Weighted Anderson clusters for the spin-(½, 3/2, 1, ½) Heisenberg chain of linked three-pointed stars

Each cell n ∈ ℤ has spins aₙ, bₙ, cₙ and dₙ of lengths ½, 3/2, 1 and ½ (ħ = 1), and

H = Σₙ [aₙ·bₙ + bₙ·cₙ + bₙ·dₙ + 0.25 dₙ·aₙ₊₁].

Bound the ground-state energy per cell, e, by sharing each coupling among its copies in a finite cluster, equally and then optimally.

Gaps and percentage ranges come from the printed, rounded bounds, and the ranges are rounded outwards (lower ends down, upper ends up).

If the translates of K add up to H, then e is at least K's lowest level. All bounds are verified and rounded outwards. On the consecutive sites a₁, b₁, c₁, d₁, a₂ (written a₁…a₂), equal shares give

K = a₁·b₁ + b₁·c₁ + b₁·d₁ + (1/4) d₁·a₂.

For total spin 0, with a₁ + b₁ and a₁ + b₁ + c₁ of lengths (1, 0), (1, 1) or (2, 1), the matrix is [[−63/16, −5√2/8, √10/8], [−5√2/8, −49/16, √5/8], [√10/8, √5/8, −41/16]]. The sectors of K begin at −(57 + 2√69)/16 ≈ −4.601 for total spin 0 (3 multiplets), −4.473 for 1 (7), −2.965 for 2 (7), −0.452 for 3 (4) and 3.0625 for 4 (1). So e ≥ −4.601.

On a₁…b₂, equal shares give

K = (1/2) (a₁·b₁ + a₂·b₂) + b₁·c₁ + b₁·d₁ + (1/4) d₁·a₂.

The lowest sectors of K begin at −4.592 for total spin ½ (14 multiplets), −4.6312 for 3/2 (21), −3.605 for 5/2 (19) and −2.342 for 7/2 (12). So e ≥ −4.632.

The lowest multiplet has ⟨a₁·b₁⟩ = −0.88 and ⟨a₂·b₂⟩ = −1.24. To first order, moving part of a positive coupling to a copy with a higher mean raises the level. Optimizing and rounding gives

K = 0.9 a₁·b₁ + 0.1 a₂·b₂ + b₁·c₁ + b₁·d₁ + 0.25 d₁·a₂.

The lowest sectors of K begin at −4.487 for total spin ½, −4.5535 for 3/2, −4.288 for 5/2 and −2.821 for 7/2. So e ≥ −4.554.

Matrix-product states of bond dimension χ give e ≤ −4.118 (χ = 2), −4.522 (χ = 4), −4.531 (χ = 8) and −4.532 (χ = 16 to 48). For 9 of the 19 clusters tried, picked by their results, the table has the lower bound with equal shares, that level's total spin, and the bound with optimized shares. A gap is the distance to −4.532 as a fraction of |e| ≈ 4.532.

cluster | spins | states | equal shares | total spin | gap | optimized | gap | time
a₁…a₂ | 5 | 96 | −4.601 | 0 | 1.5% | −4.601 | 1.5% | 0.01 s
d₁…a₃ | 6 | 192 | −4.566 | ½ | 0.75% | −4.566 | 0.75% | 0.01 s
c₁…d₂ | 6 | 288 | −4.601 | 1 | 1.5% | −4.601 | 1.5% | 0.01 s
a₁…b₂ | 6 | 384 | −4.632 | 3/2 | 2.2% | −4.554 | 0.49% | 0.02 s
b₁…c₂ | 6 | 576 | −5.005 | 0 | 10% | −5.005 | 10% | 0.01 s
d₁…b₃ | 7 | 768 | −4.686 | 1 | 3.4% | −4.553 | 0.46% | 0.03 s
c₁…b₃ | 8 | 2304 | −4.686 | degenerate | 3.4% | −4.553 | 0.46% | 0.06 s
a₁…a₃ | 9 | 4608 | −4.557 | ½ | 0.55% | −4.546 | 0.31% | 0.1 s
a₁…b₃ | 10 | 18432 | −4.595 | 1 | 1.4% | −4.545 | 0.29% | 0.6 s

So −4.545 ≤ e ≤ −4.532. The lower bound comes from the row a₁…b₃, whose shares are listed below. Optimized, a₁…b₂ already beats the −4.557 of nine spins with equal shares. The cluster b₁…c₂, which cuts a₁·b₁ on the left and b₂·d₂ on the right, leaves an optimized gap of 0.473, which is 22 times the 0.022 of a₁…b₂, which cuts d₀·a₁ on the left and b₂·c₂, b₂·d₂ on the right. On d₁…b₃ optimizing gains 0.133. With the rest kept equal, reweighting aₙ·bₙ alone recovers 92% of the unrounded gain; dₙ·aₙ₊₁ alone, 41% (separate gains need not add up).

On a₁…b₃, the rounded shares below, listed from left to right, prove e ≥ −4.545. At the optimum, some state of the lowest level gives all copies of a term one mean. The means are uncertified.

term | copies' means at equal shares | new shares | common mean at the optimum | trial state
aₙ·bₙ | −1.03, −0.96, −1.25 | 0.21, 0.76, 0.03 | −1.109 | −1.111
bₙ·cₙ | −2.33, −2.34 | 0.24, 0.76 | −2.280 | −2.273
bₙ·dₙ | −1.12, −1.16 | 0.27, 0.73 | −1.106 | −1.111
dₙ·aₙ₊₁ | −0.25, −0.08 | 0.15, 0.1 | −0.198 | −0.153

The classical energy is −3.0625, so fluctuations deepen it by 47.9 to 48.5%. Linear spin-wave theory gives −4.4706, above [−4.545, −4.532].

With coupling J on dₙ·aₙ₊₁, the cluster a₁…b₂ has these rounded best shares. The upper bounds use χ ≤ 16.

J | equal-share bound | shares of aₙ·bₙ | e ≥ | e ≤
0.125 | −4.621 | 0.9, 0.1 | −4.528 | −4.515
0.375 | −4.646 | 0.75, 0.25 | −4.589 | −4.553
0.5 | −4.665 | 0.75, 0.25 | −4.618 | −4.576
0.75 | −4.715 | 0.7, 0.3 | −4.691 | −4.630